A donor in a prolate valley and a magnetic field

The masses along x, y and z are 1, 1 and 2. In effective atomic units H = ½(p_x + A_x)² + ½(p_y + A_y)² + 0.25p_z² − 1/r, with A = 0.1(−y, x, 0) for a field B = 0.2. Enclose E, the lowest level with L_z = m = −2 and odd parity under z → −z, in the 3D continuum.

Bounds are rounded outwards (lower ones down, upper ones up), and each ε up to which W ≥ 0 is proved is rounded down. Gaps and percentages come from the printed numbers.

Without the attraction the spectrum starts at E₀ = 0.1, the lowest Landau level.

Lowering every inverse mass to 0.5 and dropping the harmonic term leaves a Coulomb level with n = 4, so E ≥ −1/(2·0.5·4²) − 0.2 ≥ −0.2625. The kinetic energy contains 0.25(p_x² + p_y² + p_z²) and 0.25(p_x² + p_y²). Each can take part of the charge, as a Coulomb problem in 3 and 2 dimensions with n ≥ 4 and 5/2. Shares in the ratio 8 : 3.125 give E ≥ −1/22.25 − 0.2 ≥ −0.2450. From above, the trial function r³ e^(−λr) with nℓ = 4f has ⟨H⟩ = (5/12)λ² − 0.25λ − 0.2 + 0.075/λ², and λ = 0.74 gives E ≤ −0.0198.

To prove E ≥ ε, show that H − ε has no negative eigenvalue. For a share t of the kinetic energy, write H − ε = [t(p² + λ²)/2 − 1/r] + W. The bracket is diagonal in the Sturmians, which are Coulomb functions with the common exponent λ and ⟨1/r⟩ = 1. Its entries are tλn − 1, with n = radial nodes + ℓ + 1, so only the first few are negative. W is a sum of squares ‖Xψ‖². Projecting each Xψ on a few Sturmians can only lower it, and leaves a finite matrix (Bazley–Fox).

Take t = 0.5, λ = 0.29 and ε = −0.0711, so that W = 0.25|p_x − ip_y − 0.1i(x − iy)|² + 0.0025(x² + y²) + 0.000075 in this sector, where |X|² means X†X. Drop the last term, which is positive. Let c₁ to c₈ be ψ's coefficients on (nℓ) = 4f, 5f, 6f, 6h, 7f, 7h, 8f, 8h. The bracket is nonnegative on all others, and on these it gives
  −0.42c₁² − 0.275c₂² − 0.13c₃² − 0.13c₄² + 0.015c₅² + 0.015c₆² + 0.16c₇² + 0.16c₈².
Projected on n ≤ 6, the term in |p_x − ip_y − 0.1i(x − iy)|² adds
  4.271(c₁ − 1.343c₂ + 0.7529c₃ − 0.6290c₄ − 0.1791c₅ + 0.2020c₆ + 0.01333c₇ − 0.01449c₈)²
  + 5.284(c₂ − 1.742c₃ + 0.2366c₄ + 1.022c₅ − 0.6908c₆ − 0.1966c₇ + 0.2137c₈)².
The term in x² + y² adds
  6.150(c₁ − (3√2/4)c₂ + (1/2)c₃ − (√5/5)c₄ − (√30/60)c₅ + (√15/30)c₆)²
  + 8.457(c₂ − √2 c₃ + (4√10/55)c₄ + (√15/5)c₅ − (√30/11)c₆ − 0.1557c₇ + 0.1693c₈)²
  + 4.393(c₃ − 1.351c₅ + (2√330/75)c₇)²
  + 5.032(c₄ − (41√3/90)c₆ + (√78/45)c₈)²
  + 1.353(c₅ − (2√11/11)c₇)²
  + 3.465(c₆ − (√26/13)c₈)².
The sum has the diagonal 10.0, 28.1, 41.2, 8.56, 20.2, 11.5, 2.09, 1.37. Eliminating c₈ down to c₁ gives the pivots 1.37, 1.95, 1.81, 3.10, 3.49, 3.29, 1.99, 0.068. With no negative pivots, E ≥ −0.0711.

Now every square is projected on n ≤ N + 1. The upper bound is Rayleigh–Ritz's on n ≤ N, with its own λ, and both are checked in interval arithmetic.
N | functions | λ | t | lower | upper | gap/binding | seconds, given λ
4 | 1 | 0.85 | 0.2 | −0.0367 | −0.019 | 0.13 | 0.03
5 | 2 | 1 | 0.16 | −0.0346 | −0.0279 | 0.050 | 0.03
6 | 4 | 0.85 | 0.2 | −0.03317 | −0.0313 | 0.014 | 0.03
8 | 9 | 0.85 | 0.2 | −0.032918 | −0.03274 | 0.0013 | 0.03
10 | 16 | 1 | 0.16 | −0.0328991 | −0.032879 | 1.5e-4 | 0.03
13 | 30 | 1.2 | 0.13 | −0.032897257 | −0.03289635 | 6.8e-6 | 0.03
17 | 56 | 1.2 | 0.13 | −0.0328971738 | −0.0328971645 | 7.0e-8 | 0.03
The binding energy obeys 0.1328971645 ≤ E₀ − E ≤ 0.1328971738, and relative gaps use its lower end. The earlier lower bounds fall short of the best upper one by 173% (heaviest mass), 160% (split charge) and 29% (the worked projection).

At N = 10 and ε = −0.0328991, W = 0.42|p_x − ip_y − 0.1i(x − iy)|² + 0.0008(x² + y²) + 0.17p_z² + 0.0048991. Without the term in |p_x − ip_y − 0.1i(x − iy)|², the bound is −0.066; without x² + y², the bound is −0.054; without p_z², the bound is −0.067.

Keeping only the lowest angular momenta (up to max ℓ + 1 in the projections), at N = 10 and the same λ, with t searched afresh:
max ℓ | its weight in ψ at N = 17 (uncertified) | lower | upper
3 | 0.9699 | −0.0342 | −0.0302
5 | 0.0281 | −0.032993 | −0.03255
7 | 0.0019 | −0.0329061 | −0.032851

At N = 10 and λ = 1, a small t leaves more Sturmians with tλn < 1, and a large t makes W ≥ 0 fail sooner:
t | 1/(tλ) | W ≥ 0 is proved up to ε = | lower
0.02 | 50.0 | 0.0840 | none found
0.04 | 25.0 | 0.0680 | none found
0.09 | 11.1 | 0.0280 | −0.0329002
0.16 | 6.25 | −0.0280 | −0.0328991
0.32 | 3.13 | −0.1560 | −0.157

The best Ritz function's moments (uncertified), with the first trial's in brackets, are ⟨1/r⟩ ≈ 0.171 (0.185), ⟨x² + y²⟩ ≈ 25.3 (27.4), ⟨z²⟩ ≈ 18.1 (13.7), ⟨p_x² + p_y²⟩ ≈ 0.359 (0.365) and ⟨p_z²⟩ ≈ 0.129 (0.183).

Other levels, bounded the same way:
sector | level | lower | upper | level − E ≥ | ≤
m = 0, even in z | 1 | −0.61326 | −0.61324 | −0.58037 | −0.58034
m = 0, odd in z | 1 | −0.15728 | −0.15727 | −0.12439 | −0.12437
m = −1, even in z | 1 | −0.17418 | −0.17417 | −0.14129 | −0.14127

The sector's lowest level of H + gp_z² is concave in g, and its slope is the mean ⟨p_z²⟩. So the chords between lower bounds at ±g and E ≤ −0.0328971645 enclose that mean.
g | lower at g | lower at −g | mean ≥ | ≤
0.07 | −0.0247728070 | −0.0432482765 | 0.116 | 0.148
0.007 | −0.0320020642 | −0.0338138776 | 0.1278 | 0.1310
0.0008 | −0.0327938021 | −0.0330008274 | 0.12920 | 0.12958